Two bosons on a ring with two barriers

Two bosons (ħ = m = 1) move in the continuum on a ring of circumference 6, with −3 ≤ x ≤ 3, in the potential v(x) = 0.5χ[−1.5, −0.5] + χ[0.75, 1.25], where χ is 1 on its interval and 0 elsewhere. They have the Rydberg-dressed repulsion w(r) = 2/[1 + (r/2)⁶] along the chord r = (6/π)|sin(πΔx/6)|. E is the lowest level without flux. What does a flux Φ of half a quantum do?

Bounds, including those on w and one-particle levels, are rounded outwards (lower ones down, upper ones up). Tabulated gaps come from the printed numbers.

The lowest one-particle levels are:
Φ | orbital | free wavenumber | energy to first order in v | certified at least
0 | 1 | 0 | 0 + 0.167 | 0.131
0 | 2, 3 | ±(1/3)π | 0.548 + 0.167 ± 0.075 | 0.656, 0.758
0 | 4, 5 | ±(2/3)π | 2.193 + 0.167 ± 0.060 | 2.301, 2.435
½ | 1, 2 | ±(1/6)π | 0.137 + 0.167 ± 0.081 | 0.202, 0.365
Dropping w gives E ≥ 2 × 0.131 = 0.262, and w ≥ w(6/π) ≥ 1.137 raises that to 1.399.

A preliminary trial state gives E ≤ 1.89. Bazley's inequality w ≥ P[P(w + c)⁻¹P]⁻¹P − c holds for any projection P and shift c > 0. If P keeps the orbital products with energy under the cutoff 1.89 + c, all others stay at or above 1.89, and a finite matrix gives the bound. For the orbitals (1,1) alone, ⟨w⟩ ≈ 1.725 would become 1/0.4600 − 0.5 ≈ 1.674 at c = 0.5. The cutoff 2.39 keeps six states and gives 1.879. The final trial state's main configurations in the first eight orbitals have these uncertified weights.
orbitals | energy | in that matrix's lowest state | in the final trial state
(1,1) | 2 × 0.131 = 0.262 | 0.8909 | 0.8934
(1,2) | 0.131 + 0.656 = 0.787 | 0.0425 | 0.0416
(2,2) | 2 × 0.656 = 1.312 | 0.0401 | 0.0385
(3,3) | 2 × 0.758 = 1.516 | 0.0264 | 0.0252
(4,4) | 2 × 2.301 = 4.602 | left out | 0.0005
(5,5) | 2 × 2.435 = 4.870 | left out | 0.0004
all others | – | 0.0001 | 0.0004

Rayleigh–Ritz gives upper bounds, and gaps are relative to w's effect, 1.62.
c | cutoff | states | lower | upper | gap | time
0.5 | 2.39 | 6 | 1.879 | 1.890 | 0.68% | 30 ms
3 | 4.89 | 15 | 1.88441 | 1.88454 | 0.0080% | 30 ms
10 | 11.89 | 38 | 1.884459 | 1.884480 | 0.0013% | 30 ms
So 1.884459 ≤ E ≤ 1.884480. Even without w, the enclosures of the orbital energies would leave a gap of 1.3×10⁻⁵. The trial state has ⟨w⟩ ≈ 1.52 and largest natural occupations 1.855, 0.092, 0.051, 0.001.

The same method encloses the other state.
state | bound without w | main orbitals and weight | lower | upper | minus E
lowest level at Φ = ½ | 0.404 | (1,2), 92% | 2.120094 | 2.120110 | [0.235614, 0.235651]
The flux raises the ground state by between 0.235614 and 0.235651.

Other repulsions give:
w | ground state at Φ = 0 | at Φ = ½ | shift
0.2/[1 + (r/2)⁶] | [0.43395, 0.43398] | [0.58962, 0.58964] | [0.15564, 0.15569]
0.5/[1 + (r/2)⁶] | [0.68737, 0.68739] | [0.86318, 0.86320] | [0.17579, 0.17583]
1/[1 + (r/2)⁶] | [1.09923, 1.09926] | [1.31047, 1.31049] | [0.21121, 0.21126]
3/[1 + (r/2)⁶] | [2.62634, 2.62636] | [2.84122, 2.84124] | [0.21486, 0.21490]